Electrons at fillings 2/11, 3/10 and 1/2 of bilayer graphene's N = 2 Landau level, with Yukawa repulsion

Spin-polarized electrons on the infinite plane are confined to bilayer graphene's N = 2 Landau level, with ν particles per flux quantum. Lengths are in magnetic lengths ℓ, and energies in e²/ℓ. The pair potential is v(r) = exp(−0.3r)/r, with transform v̂(k) = 2π/√(k² + 0.09). The level's form factor is F = 1 − (1/2)x + (1/16)x², with x = k². We bound ε, the least interaction energy per particle less the uniform mean field, in this projected model.

Bounds are rounded outwards: lower ones and their terms down, and upper ones (the trial states' energies) up. Gaps and percentages come from the printed numbers.

The guiding centres Rⱼ have a structure factor s = ⟨|Σⱼ exp(ik·Rⱼ)|²⟩/N ≥ 0, averaged over angles and without the mean density's peak. Write x = k² and [f] = ∫s f exp(−x/2) dx. A particle has on average aₘ = 2ν − 2(−1)ᵐ + [Lₘ] ≥ 0 partners of relative angular momentum m, with Laguerre's Lₘ(x). The statistics make aₘ = 0 for even m. With U = (1 − (1/2)x + (1/16)x²)² v̂/(4π), ε = ε₀ + [U]/2, where ε₀ = −½∫U exp(−x/2) dx = −0.26310, rounded down. Since s ≥ 0, any W ≤ U has [W] ≤ [U]. A certificate is a W whose moment the constraints bound from below. Interval arithmetic proves each inequality for all x > 0.

Those are the pair constraints. For three-fermion operators O, ⟨O†O + OO†⟩ ≥ 0 gives matrix conditions on the same unknowns. T2 is for a pair with odd m and a hole with angular momentum j about it, up to some m + j. Its diagonal is aₘ/4 + [ψ] ≥ 1, where ψ = 2(i!/(i + l)!) xˡ Lᵢ⁽ˡ⁾(x)² exp(−x/2), i = min(m, j) and l = |m − j|. T1 is for three particles, up to some total angular momentum, and starts with 3a₁ + a₃ ≥ 16 − 16/(3ν).

ν = 2/11.
W = 0.2095L₀ + 0.1227L₁ + 0.0746L₂ + 0.0242L₃ + 0.0227L₄ + 0.0049L₅ = 0.4586 − 0.4598x + 0.3324x²/2 − 0.164x³/6 + 0.0472x⁴/24 − 0.0049x⁵/120 ≤ U

x | 0.5 | 1 | 1.4 | 2 | 4 | 5.4 | 7 | 10
U | 0.3816 | 0.1515 | 0.0731 | 0.0216 | 0 | 0.0032 | 0.0594 | 0.7969
W | 0.2670 | 0.1396 | 0.0730 | 0.0153 | −0.0091 | 0.0028 | 0.0441 | 0.7306

So [W] = 0.31 − 0.9172ν + 0.1227a₁ + 0.0242a₃ + 0.0049a₅, and ε ≥ −0.26310 + 0.07161 = −0.19149.

ν = 3/10. Use T2 for m = 1 and j = 2, with ψ = x(2 − x)² exp(−x/2). The optimum with pair constraints alone violates it, with a₁/4 + [ψ] = 0.962.
W = 0.1073L₀ + 0.0589L₁ + 0.0322L₂ + 0.012L₄ + 0.0011L₅ + 0.0072ψ = 0.2115 − 0.1768x + 0.1152x²/2 − 0.059x³/6 + 0.0175x⁴/24 − 0.0011x⁵/120 + 0.0072ψ ≤ U

x | 0.5 | 1 | 2.2 | 4 | 7.3 | 10 | 18.6
U | 0.3816 | 0.1515 | 0.0135 | 0 | 0.0852 | 0.7969 | 20.53
W | 0.1426 | 0.0876 | 0.0134 | −0.0106 | 0.0841 | 0.7762 | 20.44

So [W] = 0.1902 − 0.423ν + 0.0571a₁ + 0.0011a₅ + 0.0072(a₁/4 + [ψ] − 1), and ε ≥ −0.26310 + 0.03165 = −0.23145.

ν = 1/2. Use T2 for m = 1 and j = 4, with ψ = (1/12)x³(4 − x)² exp(−x/2). The optimum with pair constraints alone violates it, with a₁/4 + [ψ] = 0.529.
W = 0.1456L₀ + 0.098075L₁ + 0.0484L₂ + 0.0306L₃ + 0.0225L₄ − 0.0018L₆ + 0.0251ψ = 0.343375 − 0.365875x + 0.2482x²/2 − 0.0846x³/6 − 0.0045x⁴/24 + 0.0108x⁵/120 − 0.0018x⁶/720 + 0.0251ψ ≤ U

x | 0.5 | 1 | 2.4 | 5 | 7 | 10 | 18.9
U | 0.3816 | 0.1515 | 0.0081 | 0.0009 | 0.0594 | 0.7969 | 22.09
W | 0.1922 | 0.0988 | 0.0079 | 0.0005 | −0.0098 | 0.1270 | 21.98

So [W] = 0.016975 + 0.0251(a₁/4 + [ψ] − 1) + 0.0306(3a₁ + a₃ − 16/3), and ε ≥ −0.26310 + 0.00848 = −0.25462.

Upper bounds come from Hartree–Fock states. Uniform occupation gives νε₀, and each density wave adds its direct energy less its exchange. Laughlin's 1/p state has aₘ = 0 for m < p, so its energy is at most the largest that the constraints then allow. Each crystal starts as named and is iterated towards self-consistency, which changes its pattern where marked. One crystal that converged poorly, and one with nearly the same aₘ as another, are left out.

State | ν = 2/11 | ν = 3/10 | ν = 1/2
uniform occupation | −0.0478 | −0.0789 | −0.1315
stripes | −0.1434 (period 5.2) | −0.1777 (period 4.6) | −0.2086 (period 4.2)
triangular Wigner crystal | −0.1742 | −0.2022 | −0.2157
triangular crystal of 2-particle bubbles | −0.0931 | −0.1645 | −0.2106
Laughlin fluid | −0.0629 (1/5 with quasiholes) | −0.0809 (1/3 with quasiholes) | –
triangular crystal of 4-particle bubbles | – | −0.1893 (relaxed to another pattern) | −0.1830
triangular crystal of 3-particle bubbles | – | – | −0.1987
domains of Laughlin's 1/3 and 2/3 | – | – | −0.0861

Optimized lower bounds follow, first from the pair constraints up to a given m, and last with one group of them left out.

Constraints | ν = 2/11 | ν = 3/10 | ν = 1/2 | Time
s ≥ 0 alone | −0.2631 | −0.2631 | −0.2631 | –
m ≤ 1 | −0.2573 | −0.2618 | −0.2631 | 0.03 s
m ≤ 3 | −0.2224 | −0.2461 | −0.2631 | 0.06 s
m ≤ 5 | −0.1913 | −0.2316 | −0.2631 | 0.05 s
m ≤ 7 | −0.1879 | −0.2300 | −0.2609 | 0.05 s
m ≤ 11 | −0.1875 | −0.2294 | −0.2608 | 0.06 s
m ≤ 15 | −0.1874 | −0.2290 | −0.2608 | 0.09 s
m ≤ 19 | −0.1873 | −0.2289 | −0.2608 | 0.1 s
pairs and T1 to 15 | −0.1873 | −0.2289 | −0.2485 | 0.2 s
pairs and T2 to 4 | −0.1873 | −0.2289 | −0.2604 | 0.1 s
pairs and T2 to 10 | −0.1872 | −0.2269 | −0.2454 | 0.3 s
pairs and T1 to 15 and T2 to 16 | −0.1866 | −0.2227 | −0.2439 | 1.1 s
m ≤ 19 without the statistics' zeros | −0.1874 | −0.2308 | −0.2610 | –
m ≤ 19 without aₘ ≥ 0 | −0.2594 | −0.2599 | −0.2608 | –

With gaps relative to the best trial state's gain over uniform occupation:
At ν = 2/11, −0.1866 ≤ ε ≤ −0.1742 (9.8%); T1 and T2 close 5.3% of the gap that pairs leave.
At ν = 3/10, −0.2227 ≤ ε ≤ −0.2022 (17%); T1 and T2 close 23% of the gap that pairs leave.
At ν = 1/2, −0.2439 ≤ ε ≤ −0.2157 (33%); T1 and T2 close 37% of the gap that pairs leave.

The first amplitudes at the relaxations' optima are uncertified, and 0 means under 0.0005.

m | 1 | 3 | 5 | 7
pseudopotential Vₘ | 0.272 | 0.127 | 0.0756 | 0.0475
ν = 2/11: aₘ with pair constraints | 0 | 0 | 0 | 0
with T1 and T2 | 0 | 0 | 0 | 0.57
in the best trial state | 0.01 | 0.09 | 0.46 | 1.09
ν = 3/10: aₘ with pair constraints | 0 | 0.11 | 3.33 | 2.95
with T1 and T2 | 0 | 1.03 | 1.86 | 0.94
in the best trial state | 0.17 | 1.05 | 1.92 | 1.68
ν = 1/2: aₘ with pair constraints | 0.17 | 4.70 | 1.36 | 0
with T1 and T2 | 0.72 | 3.18 | 2.02 | 1.30
in the best trial state | 1.17 | 2.57 | 1.99 | 1.50